Binary alloy on the spinel cation lattice, with V₁, V₂, V₃, V₄, ε_A and ε_B

The infinite spinel cation lattice has sites (1,1,−3), (3,−1,−1) of type A and (0,0,0), (2,2,0), (2,0,2), (0,2,2) of type B, repeated with periods (4,4,0), (4,0,4) and (0,4,4), with metric R² = x² + y² + z². Each site has an occupation n = 0 or 1, and H = Σ V nᵢnⱼ, counting each pair once, with couplings labelled by symmetry class. A solute atom also costs ε_A on type A and ε_B on type B. A solute atom has n = 1, and a host atom n = 0.

class | R² | example | pairs per site
1 | 8 | (0,0,0) to (2,2,0), B–B | 2
2 | 11 | (−3,1,1) to (0,0,0), A–B | 4
3 | 12 | (−1,3,−1) to (−3,1,1), A–A | 2/3
4 | 24 | (0,0,0) to (4,−2,2), B–B | 4

Bound the least energy per site E₀ at each concentration θ from 0 to 1, for (V₁, V₂, V₃, V₄, ε_A, ε_B) = (8, 1, 6, 2, 0, 3), (10, 7, 4, 1, 0, 4) and (10, −2, 5, −7, 2, 0).

With spatial averages θ = ⟨n⟩ and P = ⟨nᵢnⱼ⟩, the energy per site is E = 2V₁P₁ + 4V₂P₂ + (2/3)V₃P₃ + 4V₄P₄ + (1/3)ε_A θ_A + (2/3)ε_B θ_B. An inequality that holds in every state of a small cluster can be averaged over all the cluster's symmetry images. That makes it a linear constraint on these moments in any configuration, periodic or not. Below, a, b, c, … are the values on a cluster's sites, in order, and brackets give the classes of their pairs. Coexisting domains of two structures attain the chord between their points (θ, E). Kanamori's method proves a chord to be E₀ by writing E minus the chord as a sum of nonnegative terms. Overall θ = (θ_A + 2θ_B)/3.

For (8, 1, 6, 2, 0, 3), E = 2θ_B + 16P₁ + 4P₂ + 4P₃ + 8P₄. A search of periodic cells suggests these structures, with moments (θ_A, θ_B, P₁, P₂, P₃, P₄):
I: the pure host; (0, 0, 0, 0, 0, 0); θ = 0, E = 0
II: solute atoms only where x ≡ 3 mod 4 (6-site cell, space group F-43m); (1/2, 0, 0, 0, 0, 0); θ = 1/6, E = 0
III: solute atoms only where x − y − z ≡ 3, 4 mod 8 (6-site cell, space group R3m); (1/2, 1/4, 0, 1/8, 0, 0); θ = 1/3, E = 1
IV: solute atoms only where x − y + z ≡ 3, 4, 5 mod 8 (6-site cell, space group R-3m); (1, 1/4, 0, 1/4, 1, 0); θ = 1/2, E = 11/2
V: host atoms only where z ≡ 0 mod 4 (6-site cell, space group Imma); (1, 1/2, 1/6, 1/2, 1, 1/6); θ = 2/3, E = 11
VI: host atoms only where x − y + z ≡ 4 mod 8 (6-site cell, space group R-3m); (1, 3/4, 1/2, 3/4, 1, 1/2); θ = 5/6, E = 41/2
VII: the pure solute; (1, 1, 1, 1, 1, 1); θ = 1, E = 34

Chord I–II is exact, as E = 2θ_B + 16P₁ + 4P₂ + 4P₃ + 8P₄ ≥ 0.
On the tetrahedron a (3,−1,−1), b (0,0,0), c (1,−3,1), d (4,−2,2) [types ABAB; ab, ad, bc, cd in class 2; ac in 3; bd in 4], the integer N = a+b+c+d has ⟨N⟩ = 2θ_A + 2θ_B and ⟨N²⟩ = 2θ_A + 2θ_B + 8P₂ + 2P₃ + 2P₄, so (N−1)(N−2) ≥ 0 gives L₁ = 1 − 2θ_A − 2θ_B + 4P₂ + P₃ + P₄ ≥ 0.
Chord II–III is exact, as E − (6θ − 1) = L₁ + 16P₁ + 3P₃ + 7P₄ ≥ 0.
On (−1,3,−1), (−3,1,1) [types AA; in class 3], L₂ = ⟨(1−a)(1−b)⟩ = 1 − 2θ_A + P₃ ≥ 0.
On the tetrahedron a (−2,−2,0), b (0,0,0), c (2,0,2), d (0,2,2) [types BBBB; ab, bc, bd, cd in 1; ac, ad in 4], N = a+b+c+d has ⟨N⟩ = 4θ_B and ⟨N²⟩ = 4θ_B + 8P₁ + 4P₄, so (N−1)(N−2) ≥ 0 gives L₃ = 1 − 4θ_B + 4P₁ + 2P₄ ≥ 0.
On a (0,−2,−2), b (3,−1,−1), c (0,0,0), d (2,2,0), e (2,0,2) [types BABBB; ac, cd, ce, de in 1; ab, bc, bd, be in 2; ad, ae in 4], N = a+b+c+d+e has ⟨N⟩ = θ_A + 4θ_B and ⟨N²⟩ = θ_A + 4θ_B + 8P₁ + 8P₂ + 4P₄, so (N−1)(N−2) ≥ 0 gives L₄ = 1 − θ_A − 4θ_B + 4P₁ + 4P₂ + 2P₄ ≥ 0.
Chord III–IV is exact, as E − (27θ − 8) = 4L₂ + 3L₃ + L₄ ≥ 0.
On the sites of L₄, N = a+b+c+d+e has ⟨N⟩ = θ_A + 4θ_B and ⟨N²⟩ = θ_A + 4θ_B + 8P₁ + 8P₂ + 4P₄, so (N−2)(N−3) ≥ 0 gives L₅ = 3 − 2θ_A − 8θ_B + 4P₁ + 4P₂ + 2P₄ ≥ 0.
Chord IV–V is exact, as E − (33θ − 11) = (9/2)L₂ + 3L₃ + L₅ + (1/2)(1 − P₃) ≥ 0.
On (0,0,0), (−3,1,1) [types BA; in class 2], L₆ = ⟨(1−a)(1−b)⟩ = 1 − θ_A − θ_B + P₂ ≥ 0.
On the sites of L₃, N = a+b+c+d has ⟨N⟩ = 4θ_B and ⟨N²⟩ = 4θ_B + 8P₁ + 4P₄, so (N−2)(N−3) ≥ 0 gives L₇ = 3 − 8θ_B + 4P₁ + 2P₄ ≥ 0.
Chord V–VI is exact, as E − (57θ − 27) = 4L₂ + 4L₆ + 4L₇ + 7(1 − θ_A) ≥ 0.
On (0,0,0), (4,−2,2) [types BB; in class 4], L₈ = ⟨(1−a)(1−b)⟩ = 1 − 2θ_B + P₄ ≥ 0.
On (0,0,0), (2,2,0) [types BB; in class 1], L₉ = ⟨(1−a)(1−b)⟩ = 1 − 2θ_B + P₁ ≥ 0.
Chord VI–VII is exact, as E − (81θ − 47) = 4L₂ + 4L₆ + 8L₈ + 16L₉ + 15(1 − θ_A) ≥ 0.

The formation energies E − 34θ are −17/3 (II), −31/3 (III), −23/2 (IV), −35/3 (V) and −47/6 (VI). A linear program at fixed θ also bounds E₀, starting from the range that the one-site moments leave each term alone (Fréchet's inequalities). The table gives its bound at the θ of II, III, IV, V and VI as larger clusters are admitted, and the worst gap there, relative to the 41/9 by which V beats a random arrangement with the same θ, which has E = 140/9.

θ | 1/6 | 1/3 | 1/2 | 2/3 | 5/6 | gap
each term alone (Fréchet) | 0 | 1/2 | 1 | 7 | 41/2 | 99%
plus L on ≤ 4 sites | 0 | 1 | 21/4 | 11 | 41/2 | 5.5%
plus L on ≤ 5 sites | 0 | 1 | 11/2 | 11 | 41/2 | 0

For (10, 7, 4, 1, 0, 4), E = (8/3)θ_B + 20P₁ + 28P₂ + (8/3)P₃ + 4P₄. The candidates are:
I: θ = 0, E = 0
II: θ = 1/6, E = 0
VIII: solute atoms on type A and host atoms on type B; (1, 0, 0, 0, 1, 0); θ = 1/3, E = 8/3
IV: θ = 1/2, E = 31/3
V: θ = 2/3, E = 22
VI: θ = 5/6, E = 113/3
VII: θ = 1, E = 172/3

Chord I–II is exact, as E = (8/3)θ_B + 20P₁ + 28P₂ + (8/3)P₃ + 4P₄ ≥ 0.
On a (−2,−2,0), b (0,0,0), c (−3,1,1), d (0,2,2), e (−1,−1,3) [types BBABA; ab, bd in 1; ac, ae, bc, be, cd, de in 2; ce in 3; ad in 4], N = a+b+c+d+e has ⟨N⟩ = 2θ_A + 3θ_B and ⟨N²⟩ = 2θ_A + 3θ_B + 4P₁ + 12P₂ + 2P₃ + 2P₄, so (N−1)(N−2) ≥ 0 gives L₁₀ = 1 − 2θ_A − 3θ_B + 2P₁ + 6P₂ + P₃ + P₄ ≥ 0.
Chord II–VIII is exact, as E − (16θ − 8/3) = (8/3)L₁₀ + (44/3)P₁ + 12P₂ + (4/3)P₄ ≥ 0.
On the tetrahedron a (3,−1,−1), b (0,0,0), c (2,2,0), d (2,0,2) [types ABBB; bc, bd, cd in 1; ab, ac, ad in 2], N = a+b+c+d has ⟨N⟩ = θ_A + 3θ_B and ⟨N²⟩ = θ_A + 3θ_B + 6P₁ + 6P₂, so (N−1)(N−2) ≥ 0 gives L₁₁ = 1 − θ_A − 3θ_B + 3P₁ + 3P₂ ≥ 0.
On a (−4,2,−2), b (−1,3,−1), c (0,0,0), d (−3,1,1), e (−2,4,2) [types BABAB; ab, ad, bc, be, cd, de in 2; bd in 3; ac, ae, ce in 4], N = a+b+c+d+e has ⟨N⟩ = 2θ_A + 3θ_B and ⟨N²⟩ = 2θ_A + 3θ_B + 12P₂ + 2P₃ + 6P₄, so (N−2)(N−3) ≥ 0 gives L₁₂ = 3 − 4θ_A − 6θ_B + 6P₂ + P₃ + 3P₄ ≥ 0.
Chord VIII–IV is exact, as E − (46θ − 38/3) = (3/2)L₂ + L₆ + (20/3)L₁₁ + (7/6)L₁₂ + (1/2)P₄ ≥ 0.
On the sites of L₄, N = a+2b+c+d+e has ⟨N⟩ = 2θ_A + 4θ_B and ⟨N²⟩ = 4θ_A + 4θ_B + 8P₁ + 16P₂ + 4P₄, so (N−3)(N−4) ≥ 0 gives L₁₃ = 6 − 5θ_A − 12θ_B + 4P₁ + 8P₂ + 2P₄ ≥ 0.
On a (3,−1,−1), b (−1,3,−1), c (0,0,0), d (2,2,0), e (2,0,2), f (0,2,2) [types AABBBB], add these lines, whose means follow the arrows:
  −2(a + b) → −4θ_A
  −2(e + f) − 3(c + d) → −10θ_B
  cd + ce + cf + de + df + ef → 6P₁
  ac + ad + ae + bc + bd + bf → 6P₂
Over 2⁶ states the least sum is −5, so L₁₄ = 5 − 4θ_A − 10θ_B + 6P₁ + 6P₂ ≥ 0.
Chord IV–V is exact, as E − (70θ − 74/3) = (8/3)L₂ + 2L₁₃ + 2L₁₄ ≥ 0.
On the regular tetrahedron a (0,0,0), b (2,2,0), c (2,0,2), d (0,2,2) [types BBBB; all pairs in class 1], N = a+b+c+d has ⟨N⟩ = 4θ_B and ⟨N²⟩ = 4θ_B + 12P₁, so (N−2)(N−3) ≥ 0 gives L₁₅ = 3 − 8θ_B + 6P₁ ≥ 0.
On the sites of L₄, N = a+b+c+d+e has ⟨N⟩ = θ_A + 4θ_B and ⟨N²⟩ = θ_A + 4θ_B + 8P₁ + 8P₂ + 4P₄, so (N−3)(N−4) ≥ 0 gives L₁₆ = 6 − 3θ_A − 12θ_B + 4P₁ + 4P₂ + 2P₄ ≥ 0.
Chord V–VI is exact, as E − (94θ − 122/3) = (8/3)L₂ + 20L₆ + 2L₁₅ + 2L₁₆ ≥ 0.
Chord VI–VII is exact, as E − (118θ − 182/3) = (8/3)L₂ + 28L₆ + 4L₈ + 20L₉ + 6(1 − θ_A) ≥ 0.
The formation energies E − (172/3)θ are −86/9 (II), −148/9 (VIII), −55/3 (IV), −146/9 (V) and −91/9 (VI).

For (10, −2, 5, −7, 2, 0), E = (2/3)θ_A + 20P₁ − 8P₂ + (10/3)P₃ − 28P₄. The candidates are:
I: θ = 0, E = 0
IX: solute atoms only at (4,2,−2), (0,0,0), (−2,4,2), (2,−2,4), with periods (8,0,0), (0,8,0), (0,0,8) (24-site cell, space group P4₃32); (0, 1/4, 0, 0, 0, 1/8); θ = 1/6, E = −7/2
X: solute atoms only where 2x + y ≡ 0, 2 mod 8 (12-site cell, space group P4₃22); (0, 1/2, 1/6, 0, 0, 1/3); θ = 1/3, E = −6
XI: solute atoms only at (3,−1,−1), (−2,−2,0), (0,0,0), (4,−2,2), (2,0,2), (−1,−1,3), (−2,2,4), (0,4,4), (0,−2,6), (−2,0,6), with periods (8,0,0), (0,8,0), (4,4,8) (24-site cell, space group I-42d); (1/4, 1/2, 1/6, 1/6, 0, 1/3); θ = 5/12, E = −43/6
XII: host atoms only at (4,2,−2), (3,−1,−1), (−1,3,−1), (0,0,0), (−2,4,2), (−1,−1,3), (3,3,3), (2,−2,4), with periods (8,0,0), (0,8,0), (0,0,8) (24-site cell, space group P2₁3); (1/2, 3/4, 1/2, 3/8, 0, 5/8); θ = 2/3, E = −61/6
XIII: host atoms only where x ≡ 3 mod 4 (6-site cell, space group F-43m); (1/2, 1, 1, 1/2, 0, 1); θ = 5/6, E = −35/3
VII: θ = 1, E = −12

On (0,0,0), (2,2,0), (4,−2,2) [types BBB; ab in 1; ac, bc in 4], (a+b−c)(a+b−c−1) ≥ 0 gives L₁₇ = θ_B + P₁ − 2P₄ ≥ 0.
On the tetrahedron a (3,−1,−1), b (0,0,0), c (1,−3,1), d (2,0,2) [types ABAB; bd in 1; ab, ad, bc, cd in 2; ac in 3], N = b+d−a−c has ⟨N⟩ = −2θ_A + 2θ_B and ⟨N²⟩ = 2θ_A + 2θ_B + 2P₁ − 8P₂ + 2P₃, so N(N−1) ≥ 0 gives L₁₈ = 2θ_A + P₁ − 4P₂ + P₃ ≥ 0.
Chord I–IX is exact, as E + 21θ = 14L₁₇ + 2L₁₈ + (11/3)θ_A + 4P₁ + (4/3)P₃ ≥ 0.
On the sites of L₁₅, N = a+b+c+d has ⟨N⟩ = 4θ_B and ⟨N²⟩ = 4θ_B + 12P₁, so (N−1)(N−2) ≥ 0 gives L₁₉ = 1 − 4θ_B + 6P₁ ≥ 0.
On a (3,−1,−1), b (−1,3,−1), c (0,0,0), d (2,2,0), e (2,0,2), f (0,2,2), g (−1,−1,3) [types AABBBBA], add:
  2(a + b + g) → 6θ_A
  −(c + d + e + f) → −4θ_B
  cd + ce + cf + de + df + ef → 6P₁
  −(ac + ad + ae + bc + bd + bf + cg + eg + fg) → −9P₂
Over 2⁷ states the least sum is −1, so L₂₀ = 1 + 6θ_A − 4θ_B + 6P₁ − 9P₂ ≥ 0.
Chord IX–X is exact, as E − (−15θ − 1) = 14L₁₇ + (1/9)L₁₉ + (8/9)L₂₀ + (1/3)θ_A + (10/3)P₃ ≥ 0.
On the sites of L₁₁, N = b+c+d−a has ⟨N⟩ = −θ_A + 3θ_B and ⟨N²⟩ = θ_A + 3θ_B + 6P₁ − 6P₂, so (N−1)(N−2) ≥ 0 gives L₂₁ = 1 + 2θ_A − 3θ_B + 3P₁ − 3P₂ ≥ 0.
Chord X–XI is exact, as E − (−14θ − 4/3) = 14L₁₇ + (2/3)L₂₀ + (2/3)L₂₁ + (10/3)P₃ ≥ 0.
On a (1,1,−3), b (0,−2,−2), c (−2,0,−2), d (3,−1,−1), e (−1,3,−1), f (−2,−2,0), g (0,0,0), k (2,2,0), l (1,−3,1), m (−3,1,1), o (2,0,2), p (0,2,2), r (−1,−1,3) [types ABBAABBBAABBA], add:
  3(a + d + e + l + m + r) → 18θ_A
  −2(b + c + f + k + o + p) − 5g → −17θ_B
  2(bg + cg + fg + gk + go + gp) + bc + bf + cf + ko + kp + op → 18P₁
  −(ab + ac + ak + bd + bl + ce + cm + dk + do + ek + ep + fl + fm + fr + lo + mp + or + pr) − 2(ag + dg + eg + gl + gm + gr) → −30P₂
  ad + ae + dl + em + lr + mr → 6P₃
Over 2¹³ states the least sum is −6, so L₂₂ = 6 + 18θ_A − 17θ_B + 18P₁ − 30P₂ + 6P₃ ≥ 0.
Chord XI–XII is exact, as E − (−12θ − 13/6) = (5/18)L₁₅ + 14L₁₇ + (1/3)L₁₈ + (2/9)L₂₂ + (5/3)P₃ ≥ 0.
Chord XII–XIII is exact, as E − (−9θ − 25/6) = (1/6)L₂ + 4L₉ + 14L₁₇ + 2L₁₈ + (7/6)P₃ ≥ 0.
Chord XIII–VII is exact, as E − (−2θ − 10) = (4/3)L₂ + (50/9)L₉ + (112/9)L₁₇ + 2L₁₈ + (28/9)(1 − P₄) ≥ 0.
The formation energies E + 12θ are −3/2 (IX), −2 (X), −13/6 (XI), −13/6 (XII) and −5/3 (XIII). At θ = 5/12 the linear program's bound, with Fréchet's inequalities always kept, drops from −43/6 to −71/6 without L₁₇. No other single L matters there.

The searches whose results were kept took 1 s.